A wire with four sharp bends

A hard-walled strip of width 1 has mitred corners. Its centre line comes from infinity, turns 120° left at A, runs 3, turns 135° right at B, runs 3, turns 135° left at C, runs 4, turns 90° right at D, and goes on for ever. Bound the eigenvalues λₙ of −∇² below the continuum's edge π².

Bounds are rounded outwards (lower ones down, upper ones up), and the sector's radius is rounded down. Gaps and binding energies come from the printed numbers.

A 45° sector of radius 2.613 fits into the outer corner at B, out to the inner corner. The first zero of J₄ is below 7.589, so λ₁ ≤ (7.589/2.613)² ≤ 8.436, which is already below the edge.

Let the two leads start 1/4 beyond the first and last inner corners. Cut each lead off. A hard wall at the cut raises the levels. A Robin wall with the coefficient κ = √(t − ε), where t is that lead's threshold, can only lower any level that lies below the energy ε. With ε at the edge, finite elements (Lehmann–Goerisch from below, Ritz from above) bracket the count:

lead kept, in widths | Robin levels ≥ | hard levels ≤ | count | time
0 | 6.700, 7.238, 7.612, 8.734, 11.21 | 6.712, 7.291, 8.657, 10.11 | 3 to 4 | 0.5 s
1/2 | 6.705, 7.270, 7.888, 8.991, 11.09 | 6.710, 7.281, 8.140, 9.508, 11.42 | 4 | 0.6 s
3/2 | 6.706, 7.274, 7.988, 9.139, 10.54 | 6.709, 7.278, 8.013, 9.231, 11.19 | 4 | 0.6 s

Putting ε at each level gives the lower bounds below, and trial tails that decay at the rate κ give the upper ones. Binding is the edge minus the upper bound.

n | κ | lower | upper | binding/edge | gap/binding
1 | 1.777 | 6.70688 | 6.70785 | 32.0% | 0.031%
2 | 1.61 | 7.2753 | 7.2766 | 26.3% | 0.050%
3 | 1.365 | 7.9963 | 8.0036 | 18.9% | 0.39%
4 | 0.8286 | 9.18162 | 9.18243 | 6.96% | 0.12%

So exactly four levels lie below the edge. By the same method, a lone bend has its lowest level in [9.1690, 9.1702] at 90°, [7.9131, 7.9186] at 120° and [6.9769, 6.9784] at 135°. So by the upper bounds λ₁ binds 1.09 times as strongly as the sharpest bend alone. The table gives the trial probabilities (uncertified).

n | AB | BC | CD | both ends
1 | 24.6% | 53.1% | 21.9% | 0.4%
2 | 28.4% | 40.6% | 29.0% | 2.0%
3 | 45.7% | 4.3% | 0.6% | 49.4%
4 | <0.1% | 0.2% | 48.2% | 51.6%